Slowest relaxation of a stirred mixture of 4 species

N particles react by
A + B ⇌ A + C, k = 1 forward, 1 back
A + D ⇌ 2B, k = 1 forward, 6 back
A + D ⇌ 2C, k = 1 forward, 6 back
2B ⇌ 2C, k = 3 forward, 3 back
B + C ⇌ 2C, k = 1 forward, 1 back
B + D ⇌ C + D, k = 3 forward, 3 back
at rates k·nn′/N, or k·n(n − 1)/N for like reactants. Bound the master equation's least nonzero decay rate Δ, over all compositions, as N → ∞.

All bounds are rounded outwards (lower ones down, upper ones up). The percentage width comes from the printed bounds.

Write dp/dt = −Hp/N. Detailed balance holds at A:B:C:D = 3:1:1:2, so H is similar to a sum of positive terms hᵢⱼ, one for each pair of particles. It conserves n(B) + n(C) + 2n(D). Two particles: H = [[1,−1], [−1,1]] on AB,AC; H = [[2,−12,0,−12], [−1,18,0,−6], [0,0,1,−2], [−1,−6,−1,20]] on AD,BB,BC,CC; H = [[3,−3], [−3,3]] on BD,CD; and H = 0 on any other pair. So a pair term has norm at most 25.14.

Upper bounds. The fractions obey a′ = −2ad + 6b² + 6c², b′ = −ab + ac + 2ad − 18b² − bc − 3bd + 7c² + 3cd, c′ = ab − ac + 2ad + 6b² + bc + 3bd − 19c² − 3cd, d′ = −2ad + 6b² + 6c². Near an equilibrium, linear observables are eigenfunctions up to an error of order 1/√N, so each nonzero eigenvalue x of the linearized dynamics is at least Δ. Among the species present, its matrix is minus the Jacobian. For absent species it is instead minus the rate matrix of one such particle in that background, which counts as lost when a reaction leaves two of them. A search for equilibria with low x gave these examples. By composition A:B:C:D,
1:0:0:0 has [[0,0,0,0], [0,1,−1,0], [0,−1,1,0], [0,0,0,2]], x²(x − 2)² = 0, so Δ ≤ 2.
0:0:0:1 has [[2,0,0,0], [0,3,−3,0], [0,−3,3,0], [0,0,0,0]], x²(x − 2)(x − 6) = 0, so Δ ≤ 2.
54:3:3:1 has [[2,−36,−36,108], [−2,168,−96,−108], [−2,−96,168,−108], [2,−36,−36,108]]/61, x²(61x − 182)(61x − 264) = 0, so Δ ≤ 182/61.
3:1:1:2 has [[4,−12,−12,6], [−4,46,−22,−6], [−4,−22,46,−6], [4,−12,−12,6]]/7, x²(7x − 34)(7x − 68) = 0, so Δ ≤ 34/7.
3:2:2:8 has [[16,−24,−24,6], [−16,101,−53,−6], [−16,−53,101,−6], [16,−24,−24,6]]/15, x²(3x − 14)(15x − 154) = 0, so Δ ≤ 14/3.

Lower bounds. H² sums products of pair terms that coincide (≥ 0), share one particle (T) or are disjoint (R ≥ 0). If T + tR ≥ κH for n particles and some fixed t, averaging over the n-subsets of N particles gives T + tR(n − 3)/(N − 3) ≥ κH(N − 2)/(n − 2). For large N the left side is at most H², so Δ ≥ κ/(n − 2). For n = 3, κ is the least generalized eigenvalue away from the zero mode. On the classes of connected states on which H acts:
AAB,AAC: H = [[2,−2], [−2,2]], T = [[4,−4], [−4,4]], κ = 2
AAD,ABB,ABC,ACC: H = [[4,−12,0,−12], [−2,20,−1,−6], [0,−2,3,−4], [−2,−6,−2,22]], T = [[8,−48,24,−48], [−8,86,−15,−8], [8,−30,12,−42], [−8,−8,−21,98]], 20κ³ − 193κ² + 273κ + 618 = 0, κ = −1.173
ABD,ACD,BBB,BBC,BCC,CCC: H = [[6,−4,−36,0,−12,0], [−4,6,0,−12,0,−36], [−1,0,54,0,−6,0], [0,−1,0,20,−2,−18], [−1,0,−18,−2,22,−6], [0,−1,0,−6,−2,60]], T = [[52,−28,−1440,48,72,216], [−28,52,144,72,120,−1584], [−40,4,1944,0,−228,36], [4,6,0,146,−18,−744], [6,10,−684,−18,164,−330], [6,−44,36,−248,−110,2406]], 234κ⁵ − 20239κ⁴ + 527312κ³ − 3927079κ² + 9440144κ − 6407424 = 0, κ = 1.141
ADD,BBD,BCD,CCD: H = [[4,−12,0,−12], [−2,24,−3,−6], [0,−6,7,−8], [−2,−6,−4,26]], T = [[8,−96,72,−96], [−16,246,−57,−36], [24,−114,60,−150], [−16,−36,−75,282]], 6κ³ − 121κ² + 337κ + 2618 = 0, κ = −3.279
BDD,CDD: H = [[6,−6], [−6,6]], T = [[36,−36], [−36,36]], κ = 6
That proves nothing.
For n = 4, t = 1, κ is the least generalized eigenvalue away from the zero mode. On the classes of connected states on which H acts:
AAAB,AAAC: H = [[3,−3], [−3,3]], T + R = [[12,−12], [−12,12]], κ = 4
AAAD,AABB,AABC,AACC: H = [[6,−12,0,−12], [−3,22,−2,−6], [0,−4,5,−6], [−3,−6,−3,24]], T + R = [[24,−96,48,−96], [−24,184,−38,−12], [24,−76,40,−100], [−24,−12,−50,208]], 9κ³ − 172κ² + 707κ + 452 = 0, κ = −0.5606
AABD,AACD,ABBB,ABBC,ABCC,ACCC: H = [[9,−5,−36,0,−12,0], [−5,9,0,−12,0,−36], [−2,0,57,−1,−6,0], [0,−2,−3,23,−4,−18], [−2,0,−18,−4,25,−9], [0,−2,0,−6,−3,63]], T + R = [[124,−68,−1656,120,0,288], [−68,124,216,0,192,−1800], [−92,12,2310,−66,−248,72], [20,0,−198,296,−86,−792], [0,32,−744,−86,338,−588], [16,−100,72,−264,−196,2820]], κ = 3.501
the 9 states connected to AADD: κ = −0.6726
ABDD,ACDD,BBBD,BBCD,BCCD,CCCD: H = [[11,−7,−36,0,−12,0], [−7,11,0,−12,0,−36], [−2,0,63,−3,−6,0], [0,−2,−9,29,−8,−18], [−2,0,−18,−8,31,−15], [0,−2,0,−6,−5,69]], T + R = [[172,−116,−1944,264,−96,432], [−116,172,360,−96,336,−2088], [−108,20,3006,−222,−300,144], [44,−16,−666,632,−270,−924], [−16,56,−900,−270,722,−1176], [24,−116,144,−308,−392,3612]], κ = 4.625
ADDD,BBDD,BCDD,CCDD: H = [[6,−12,0,−12], [−3,30,−6,−6], [0,−12,13,−14], [−3,−6,−7,32]], T + R = [[24,−192,144,−192], [−48,600,−186,−36], [72,−372,264,−444], [−48,−36,−222,672]], 10κ³ − 424κ² + 3873κ + 9516 = 0, κ = −1.999
BDDD,CDDD: H = [[9,−9], [−9,9]], T + R = [[108,−108], [−108,108]], κ = 12
That proves nothing.

Lower bounds on Δ as n grows. Knabe's version uses only the n-particle gap ε and the pair term's norm, and the other columns are κ/(n − 2):
n | largest matrix | gap ε of H ≥ | Knabe (ε − 25.14)/(n − 2) | t = 0 | t = 1 | t = 100 | seconds
3 | 6 | 3.153 | none | fails (≈ −3.3) | fails (≈ −3.3) | fails (≈ −3.3) | 0.02
4 | 9 | 5.249 | none | fails (≈ −1.7) | fails (≈ −1.0) | 1.88 | 0.04
5 | 12 | 7.327 | none | fails (≈ −0.91) | fails (≈ −0.11) | 1.940 | 0.05
7 | 20 | 11.44 | none | fails (≈ −0.095) | 0.676 | 1.970 | 0.1
10 | 36 | 17.55 | none | 0.479 | 1.04 | 1.982 | 0.2
15 | 72 | 27.67 | 0.194 | 0.768 | 1.33 | 1.9900 | 0.4
25 | 182 | 47.78 | 0.984 | 1.04 | 1.57 | 1.9945 | 2

So 1.9945 ≤ Δ ≤ 2, a width of 0.28% of the upper bound. A worst state (uncertified) at n = 25, t = 100 has mean composition 96:<1:<1:4%, against 100:0:0:0% for the nearest tied best equilibrium above.